Is there a complete gap above band 12 of a body-centred cubic lattice with space group Ia3̄d?

An atom in the infinite continuum has H = −∇² + V with

V = −2.5 (sin 2x cos y sin z + cyclic) + 2 [cos(2x + 2y) + cos(2x − 2y) + cyclic].

Lengths are in units of a/2π and energies of (2πħ/a)²/2m, for a cube of side a. Reciprocal vectors G = (h, j, l) have integer entries with h + j + l even, and |G|² = h² + j² + l². Bound Δ = min E₁₃(k) − max E₁₂(k), over the whole Brillouin zone of the primitive cell. “+ cyclic” adds the two images, under x → y → z → x, of all the terms before it in its sum.

Bounds are rounded outwards (lower ones down, upper ones up), and squared distances are rounded up. Percentages and bounds on Δ come from the printed numbers, unless marked “before rounding” or “by slope”.

Term by term V ≥ −(2.5×3 + 2×6) = −19.5, and subdividing the cell proves V ≥ v = −6.51. Treated as separate oscillators (uncertified), the wells give Δ ≈ 4.5.

well at (in units of π) | per primitive cell | V | curvatures κ | quanta √(2κ) | lowest level
(0, 1/2, 1/4) | 12 | −6.50 | 10.0, 11.4, 25.6 | 4.47, 4.77, 7.16 | 1.70

Symmetry and time reversal leave 1/48 of the zone, a tetrahedron with corners Γ = (0, 0, 0), N = (1/2, 1/2, 0), P = (1/2, 1/2, 1/2) and H = (1, 0, 0), where |k|² ≤ 1. Plane waves up to a cutoff give upper bounds. On the rest H(k) ≥ d(G) = (|G| − |k|max)² − 6.51. If every d exceeds 2.7, subtracting Σ V|G⟩⟨G|V/(d − 2.7) over them (Schur) gives a lower matrix, whose levels below 2.7 are lower bounds at every k. Where a coarse search puts the edges, the two matrices give:

G² up to | waves | least d | E₁₂ at (1/2, 0, 0) | E₁₃ at Γ
4 | 19 | (√6 − 1.00)² − 6.51 ≈ −4.4 | ≤ 3.319, no lower bound | ≤ 3.626, no lower bound
10 | 79 | (√12 − 1.00)² − 6.51 ≈ −0.4 | ≤ 1.815, no lower bound | ≤ 2.385, no lower bound
16 | 141 | (√18 − 1.00)² − 6.51 ≈ 4.0 | [0.411, 1.590] | [0.701, 2.136]
26 | 321 | (√30 − 1.00)² − 6.51 ≈ 13.5 | [1.368, 1.387] | [2.026, 2.041]
34 | 429 | (√36 − 1.00)² − 6.51 ≈ 18.5 | [1.372, 1.385] | [2.0305, 2.0376]

With 429 waves, the symmetry points and corners show that Δ ≤ 2.038 − 1.276 = 0.762:

k | levels for V = 0 | lower bands, roughly | E₁₂ | E₁₃
Γ | 0, 2 (×12) | −1.44, −0.81, −0.07, −0.07, −0.07, 0.15, 0.15, 0.15, 0.64, 0.64, 1.29 | [1.276, 1.287] | [2.030, 2.038]
N | 1/2 (×2), 3/2 (×4), 5/2 (×4), 7/2 (×8) | −1.06, −1.05, −0.57, −0.57, −0.04, −0.04, 0.52, 0.52, 1.04, 1.05, 1.26 | [1.254, 1.263] | [2.441, 2.449]
P | 3/4 (×4), 11/4 (×12) | −0.88, −0.88, −0.88, −0.88, 0.32, 0.33, 0.33, 0.33, 1.13, 1.13, 1.13 | [1.120, 1.130] | [2.507, 2.524]
H | 1 (×6), 3 (×8) | −0.68, −0.68, −0.68, −0.68, −0.68, −0.67, 1.13, 1.13, 1.13, 1.14, 1.14 | [1.126, 1.137] | [2.530, 2.548]

In between, use that H(k) − |k|² is affine in k. Cut the domain into eight cells and freeze the twelve lowest states of each centre. Their top Ritz value is at least E₁₂ and convex in k, so the corners prove E₁₂ ≤ 1.698:

corners (worst 6 cells) | top Ritz value there
(1/4, 1/4, 1/4), N, P, (1/2, 0, 0) | 1.225, 1.536, 1.676, 1.698
(1/2, 0, 0), N, (3/4, 1/4, 1/4), (3/4, 1/4, 0) | 1.645, 1.421, 1.563, 1.366
(1/2, 0, 0), N, (1/2, 1/4, 1/4), (3/4, 1/4, 1/4) | 1.632, 1.472, 1.356, 1.561
(1/4, 1/4, 0), N, (1/4, 1/4, 1/4), (1/2, 0, 0) | 1.269, 1.607, 1.270, 1.600
(1/2, 0, 0), (3/4, 1/4, 0), (3/4, 1/4, 1/4), (3/4, 0, 0) | 1.606, 1.374, 1.551, 1.508
(1/2, 1/4, 1/4), N, P, (3/4, 1/4, 1/4) | 1.359, 1.480, 1.384, 1.540

For E₁₃, cut the domain afresh, and in each cell add to the lower matrix a large multiple of the projector on the centre's twelve lowest states. That has rank twelve, so the least eigenvalue μ is still at most E₁₃. For any point c, μ − |k − c|² is concave in k, so its least value at the corners bounds the whole cell. With rounded entries this gives E₁₃ ≥ 1.941:

corners (worst 6 cells) | μ there | c | squared distance to c | least difference
Γ, (1/4, 1/4, 0), (1/4, 1/4, 1/4), (1/4, 0, 0) | 1.941, 2.122, 2.190, 2.047 | Γ | 0, 0.125, 0.188, 0.063 | 1.941
(1/2, 0, 0), N, (3/4, 1/4, 1/4), H | 2.043, 2.266, 2.289, 2.057 | (0.74, 0.03, 0) | 0.059, 0.279, 0.111, 0.069 | 1.984
(1/4, 0, 0), (1/4, 1/4, 0), (1/4, 1/4, 1/4), (1/2, 0, 0) | 2.044, 2.123, 2.174, 2.166 | (1/4, 0, 0) | 0, 0.063, 0.125, 0.063 | 2.044
(1/2, 0, 0), N, (1/2, 1/4, 1/4), (3/4, 1/4, 1/4) | 2.054, 2.260, 2.308, 2.257 | (0.5, 0.04, 0) | 0.002, 0.212, 0.107, 0.170 | 2.048
(1/4, 1/4, 1/4), N, (1/2, 1/4, 1/4), (1/2, 0, 0) | 2.216, 2.198, 2.334, 2.095 | (0.5, 0.15, 0) | 0.135, 0.123, 0.073, 0.023 | 2.072
(1/4, 1/4, 0), N, (1/4, 1/4, 1/4), (1/2, 0, 0) | 2.124, 2.193, 2.194, 2.107 | (0.45, 0.16, 0) | 0.049, 0.119, 0.111, 0.029 | 2.074

Conversely, E₁₂ ≥ 1.435 at (11/16, 0, 0), found by the bisection below, and E₁₃ ≤ 2.0376 at Γ, so Δ ≤ 0.6026. The slack is the distance to that, as a share of its size. Now bisect the worst cell repeatedly, each half keeping its parent's bound if that is better. Here the corner values and distances aren't rounded. For comparison, the last column uses only that √(E + 6.51) has slope at most 1 in k, with at least as many cells.

cells | max E₁₂ ≤ | min E₁₃ ≥ | Δ ≥ | slack | time | Δ ≥, by slope
1 + 1 | 2.306 | 1.377 | −0.929 | 254% | 0.2 s | −5.598
8 + 8 | 1.698 | 1.941 | 0.243 | 60% | 1.8 s | −2.568
40 + 40 | 1.494 | 2.030 | 0.536 | 11% | 9.1 s | −1.205
200 + 40 | 1.445 | 2.030 | 0.585 | 2.9% | 17 s | −0.328

So 0.585 ≤ Δ ≤ 0.6026, and the gap is complete. Before rounding, the cutoff's uncertainty in the two levels behind the upper bound makes up 92% of this interval. The cells that could still hold the edges are too spread out to locate them. The symmetry points and corners alone overestimate Δ by at least 2.03 − 1.287 − 0.6026 = 0.1404. The oscillator estimate is about 7.5 to 7.7 times the gap.

The same proof at other depths gives:

V scaled by | max E₁₂ | min E₁₃ | Δ
0.25 | [3.506, 3.508] | [2.281, 2.282] | [−1.227, −1.224]
0.5 | [2.947, 2.949] | [2.351, 2.353] | [−0.598, −0.594]
0.75 | [2.227, 2.231] | [2.257, 2.260] | [0.026, 0.033]
1 | [1.435, 1.445] | [2.030, 2.0376] | [0.585, 0.6026]

The gap opens between 0.5 and 0.75 times this depth.